Weighted cluster bounds for the Kondo lattice model on the cross-linked ladder at n = 1/3

Spin-½ electrons move on an infinite one-dimensional lattice with sites A and B in each cell. Each site i also has a localized spin ½, labelled i′. Each cell's bonds, with the far end's cell offset in brackets, are of three types:
  α (legs): A–A(1), B–B(1), with t = 1
  β (rungs): A–B, with t = 1
  γ (diagonals): A–B(1), B–A(1), with t = 0.25
Each site has five bonds.

  H = −Σ_bonds t T_ij + Σ_sites J_K S_i·S_i′,

with T_ij = Σ_σ (c†_iσ c_jσ + h.c.), n_i = n_i↑ + n_i↓ and S_i the spin at i. Here J_K = 2. There are n = 1/3 electrons per site, or 2/3 per cell, and e is the ground-state energy per site. How well do clusters of 2 to 5 sites, and stars, bound e from below?

Bounds are rounded outwards (lower ones down, upper ones up), and levels are rounded down unless marked “about”. Unless stated otherwise, gaps and percentages come from the printed numbers.

Single bonds. Sharing each site's terms equally among its bonds writes H − μ Σ n_i, with μ = −4.2, as a sum of two-site operators h.
  α, 2 per cell: h = −T_12 + 0.4(S_1·S_1′ + S_2·S_2′) + 0.84(n_1 + n_2). With N = 0 to 4 electrons the lowest levels are 0, 0.74 − 0.2√31 ≥ −0.3736, −0.3570, 2.42 − 0.2√31 ≥ 1.3064 and 3.36.
  β, 1 per cell: the same h as α.
  γ, 2 per cell: h = −0.25 T_12 + 0.4(S_1·S_1′ + S_2·S_2′) + 0.84(n_1 + n_2). The levels are 0, 0.74 − 0.05√61 ≥ 0.3494, 0.9591, 2.42 − 0.05√61 ≥ 2.0294 and 3.36.
A cell has ⟨Σ n_i⟩ = 2/3, so e ≥ [2 × (−0.3736) − 0.3736 + 2 × (0) − 4.2 × 2/3]/2 = −1.9604.

Stars. Give each site its own terms, with μ = −2, and half of each of its bonds. Its neighbours then enter through a single orbital 2, with hopping ½√(Σt²).
  Σt² = 3 × 1² + 2 × 0.25², so h = −√0.78125 T_12 + 2 S_1·S_1′ + 2 n_1, with lowest levels 0, 0.25 − 0.375√6 ≥ −0.6686, −0.7727, 2.25 − 0.125√246 ≥ 0.2894 and 4 for N = 0 to 4.
So e ≥ [2 × (−0.7727) − 2 × 2/3]/2 ≥ −1.4394.

Upper bounds come from trial states. Uncorrelated sites, filled at random so as to minimize just the on-site terms, have energy −0.5. A Fermi sea among frozen local spins (a net spin of 0.06 per site) gives e ≤ −1.0581. Matrix-product states of bond dimension 16, 40 and 100 give e ≤ −1.1377, −1.1457 and −1.1486. A gap is the distance from a lower bound to −1.1486, relative to the energy −0.5 + 1.1486 = 0.6486 gained over the uncorrelated sites.

Anderson's clusters. Averaging a ground state over the lattice's symmetries keeps its energy and gives equivalent terms equal means. All sites are equivalent. So if a cluster operator h has the same total coefficient, for each type of term, as one cell of H − μ Σ n_i, then 2e − (2/3)μ = ⟨h⟩, which is at least the lowest level λ of h over all sectors of particle number and Sᶻ. Each bound has its own best μ, and a cluster's means refer to a mixture of the lowest states of h with the right density. The table gives the lower bound on e when each total is shared equally, and when the shares are optimized. Sites are named by position, so B1 is site B of cell 1.
row | sites | shape | bonds | largest sector | equal weights | optimized | gap | seconds
(a) | A0 B0 A1 | triangle | 1α 1β 1γ | 56 | −1.5691 | −1.4974 | 54% | <0.1
(b) | A0 B0 A1 B1 | complete graph | 2α 2β 2γ | 346 | −1.3744 | −1.3744 | 35% | <0.1
(c) | A0 B0 A1 B1 A2 | five triangles | 3α 2β 3γ | 2252 | −1.3572 | −1.3073 | 24% | 3

Number the sites as listed, from 1. Row (a) has bonds α 13, β 12, γ 23. In its certificate, at μ = −3.05, h is the sum over rows of the coefficient times the average of the operators.
operators | equal share | mean at equal shares (uncertified) | optimized coefficient, rounded
S_i·S_i′, total 4:
  S_1·S_1′ | 1/3 | −0.28 | 1.48
  S_2·S_2′ | 1/3 | −0.06 | 1.13
  S_3·S_3′ | 1/3 | −0.22 | 1.39
n_i, total 6.1:
  n_1 | 1/3 | 0.47 | 2.77
  n_2 | 1/3 | 0.14 | 1.09
  n_3 | 1/3 | 0.40 | 2.24
The terms that leave no choice add −2 T_13 − T_12 − 0.5 T_23.
With 0, 1, 2, … electrons the lowest levels are about 0.00, −0.961, −0.963, 0.37, 2.75, 6.81, 12.20. The proved minimum gives e ≥ [−0.9630 − 3.05 × 2/3]/2 ≥ −1.4982. A separate certificate, not shown, has less rounded coefficients, and its own minimum over all particle numbers gives −1.4974. Equal weights let ⟨n_1⟩ exceed ⟨n_2⟩ by 0.33, and the optimum brings both to about 0.33.

Reweighting (a) gains 0.0717, or 17% of its gap at equal weights. By the unrounded bounds of separate runs, reweighting only n_i gives 98% of that gain and only S_i·S_i′ gives 63%.

The gap 0.3488 of (a) splits among the terms of H by the difference of their uncertified means:
term | coefficient per site | mean in the bound | in the best trial state | part of the gap
T_ij on α bonds | −1 | 0.650 | 0.464 | 0.186
T_ij on β bonds | −0.5 | 0.636 | 0.600 | 0.018
T_ij on γ bonds | −0.25 | 0.628 | 0.426 | 0.051
S_i·S_i′ | 2 | −0.186 | −0.139 | 0.094

Result: −1.3073 ≤ e ≤ −1.1486, a gap of 24%. The lower bound comes from row (c), by a separate certificate that is not shown. The best mean-field energy found, −1.0581, is too high by 0.0905 to 0.2492.